A particle in a polyomino of 20 squares

· A B · · ·
· C D E F G
H I J K L M
N O P Q R ·
S T · · · ·

A to T are unit squares. Bound the lowest eigenvalue λ of the continuum −∇² in the lettered region, with ψ = 0 on its walls. Which shared edges matter most to the lower bound?

Bounds are rounded outwards (lower ones down, upper ones up). Gaps, losses and percentages come from the printed bounds.

Enlarging the region lowers λ, so the enclosing 6×5 box gives λ ≥ π²(1/36 + 1/25) ≥ 0.6689. Rounding it into a disc of the same area 20 also lowers it (Faber–Krahn), so λ ≥ 2.4048²π/20 ≥ 0.9084. Along a wall-to-wall chord of length ℓ, the kinetic energy is at least π²/ℓ² per unit probability. Summed over the axis-parallel chords through a point, 1/ℓ² is 1/36 + 1/25 = 61/900 in I; 1/25 + 1/25 = 2/25 in C and O; 1/36 + 1/16 = 13/144 in J; 1/25 + 1/16 = 41/400 in D and P; 1/36 + 1/9 = 5/36 in H, K and L; 1/25 + 1/9 = 34/225 in E, F, N, Q and R; and no less in A, B, G, M, S and T. So λ ≥ 61π²/900 ≥ 0.6689.

The inscribed 4×3 rectangle CDEFIJKLOPQR gives λ ≤ 25π²/144 ≤ 1.714. A better trial state mixes the normalized ground states of four rectangles, each extended by zero: u₁ on CDEFIJKLOPQR (4×3, level 1.714), u₂ on CDEFGIJKLM (5×2, level 2.863), u₃ on ABCDIJOP (2×4, level 3.085) and u₄ on HINOST (2×3, level 3.565). Where they overlap, (∫uᵢuⱼ, ∫∇uᵢ·∇uⱼ) is (0.753, 1.13) for u₁u₂; (0.534, 0.660) for u₁u₃; (0.0757, −0.283) for u₁u₄; (0.386, 0.392) for u₂u₃; (0.0167, −0.126) for u₂u₄; (0.140, −0.385) for u₃u₄. These are rounded to the safe side, and ψ = 10u₁ + u₂ + 2u₃ + 3u₄ has ∫ψ² ≥ 158.2862 and ∫|∇ψ|² ≤ 246.9, so λ ≤ 1.560.

Hersch's method gives each shared edge its own number p, and adds p∫ψ² over that edge to the energy on one side and −p∫ψ² on the other, which changes nothing in total. Each square then separates into intervals with these Robin coefficients at their ends (∞ at walls), and λ is at least the lowest square's level. The table gives each interval's two coefficients and its ground state, with rounded constants and coordinates measured within the square, and adds up the exact levels, each rounded down.

square | x ends: ground state | y ends: ground state | level ≥
A | (∞, −0.59): sin(1.06x) | (−0.94, ∞): sin(0.422(1−y)) | 1.133 + 0.177 = 1.310
B | (0.59, ∞): sin(1.88(1−x)) | (−1.65, ∞): sinh(1.49(1−y)) | 3.517 − 2.223 = 1.294
C | (∞, −0.41): sin(1.26x) | (−0.64, 0.94): sinh(0.524(1−y) + 0.63) | 1.575 − 0.275 = 1.300
D | (0.41, 0.47): cos(0.905x − 0.43) | (−0.36, 1.65): sin(0.694(1−y) + 0.40) | 0.818 + 0.481 = 1.299
E | (−0.47, 0.53): sinh(0.431(1−x) + 1.1) | (−0.45, ∞): sin(1.22(1−y)) | −0.186 + 1.479 = 1.293
F | (−0.53, 1.03): sinh(0.198(1−x) + 0.20) | (−0.51, ∞): sin(1.15(1−y)) | −0.040 + 1.333 = 1.293
G | (−1.03, ∞): sinh(0.301(1−x)) | (−0.49, ∞): sin(1.18(1−y)) | −0.091 + 1.382 = 1.291
H | (∞, −1.43): sinh(1.19x) | (0.12, ∞): sin(1.64(1−y)) | −1.407 + 2.701 = 1.294
I | (1.43, −0.33): sin(0.675x + 0.44) | (0.29, 0.64): cos(0.916y − 0.31) | 0.455 + 0.839 = 1.294
J | (0.33, 0.16): cos(0.682x − 0.45) | (0.54, 0.36): cos(0.911y − 0.53) | 0.464 + 0.830 = 1.294
K | (−0.16, 0.59): cos(0.541x + 0.29) | (0.65, 0.45): cos(1.00y − 0.58) | 0.292 + 0.999 = 1.291
L | (−0.59, 1.6): sin(0.222(1−x) + 0.14) | (0.94, 0.51): cos(1.12y − 0.70) | 0.049 + 1.261 = 1.310
M | (−1.6, ∞): sinh(1.43(1−x)) | (∞, 0.49): sin(1.83y) | −2.031 + 3.356 = 1.325
N | (∞, −0.72): sin(0.891x) | (0.85, −0.12): cos(0.708y − 0.88) | 0.794 + 0.501 = 1.295
O | (0.72, 0.09): cos(0.826x − 0.72) | (1.69, −0.29): sin(0.782y + 0.43) | 0.681 + 0.611 = 1.292
P | (−0.09, 0.14): cos(0.192x + 0.44) | (∞, −0.54): sin(1.12y) | 0.036 + 1.259 = 1.295
Q | (−0.14, 0.59): cos(0.564x + 0.24) | (∞, −0.65): sin(0.990y) | 0.318 + 0.979 = 1.297
R | (−0.59, ∞): sin(1.06(1−x)) | (∞, −0.94): sin(0.422y) | 1.133 + 0.177 = 1.310
S | (∞, −0.69): sin(0.935x) | (∞, −0.85): sin(0.661y) | 0.874 + 0.436 = 1.310
T | (0.69, ∞): sin(1.92(1−x)) | (∞, −1.69): sinh(1.54y) | 3.672 − 2.378 = 1.294

Hence λ ≥ 1.291, set by G and K. Subdividing tightens this. Each row below uses the optimal p on its grid for the lower bound, and Rayleigh–Ritz with piecewise biquadratic functions for the upper one. Graded parts grow as 1:3:5:… from both ends.

parts per side | numbers p | functions | lower | upper | gap/upper | time
1 | 29 | 59 | 1.296 | 1.391 | 6.8% | 9 ms
2 equal | 138 | 277 | 1.334 | 1.382 | 3.5% | 20 ms
4 equal | 596 | 1193 | 1.356 | 1.378 | 1.6% | 60 ms
8 equal | 2472 | 4945 | 1.3669 | 1.3762 | 0.68% | 0.2 s
8 graded | 2472 | 4945 | 1.3703 | 1.3754 | 0.37% | 0.2 s
16 graded | 10064 | 20129 | 1.3738 | 1.3753 | 0.11% | 1.0 s

The certificate's 1.291 closes 82% of the gap between Faber–Krahn's 0.9084 and the upper bound 1.3753.

The undivided squares give 1.296 with optimal p. Here one edge at a time is held at p = 0, a plain Neumann cut, and the others are re-optimized.

edge | size of its best p | λ ≥ | loss
B–D | 1.65 | 1.181 | 0.115
H–I | 1.43 | 1.198 | 0.098
O–T | 1.69 | 1.219 | 0.077
K–Q | 0.66 | 1.226 | 0.070
J–P | 0.53 | 1.230 | 0.066
K–L | 0.60 | 1.244 | 0.052
L–M | 1.61 | 1.246 | 0.050
C–I | 0.65 | 1.251 | 0.045
E–K | 0.44 | 1.255 | 0.041
L–R | 0.94 | 1.256 | 0.040
D–J | 0.36 | 1.257 | 0.039
I–J | 0.33 | 1.265 | 0.031
D–E | 0.48 | 1.266 | 0.030
N–O | 0.72 | 1.267 | 0.029

No other edge costs more than the last row.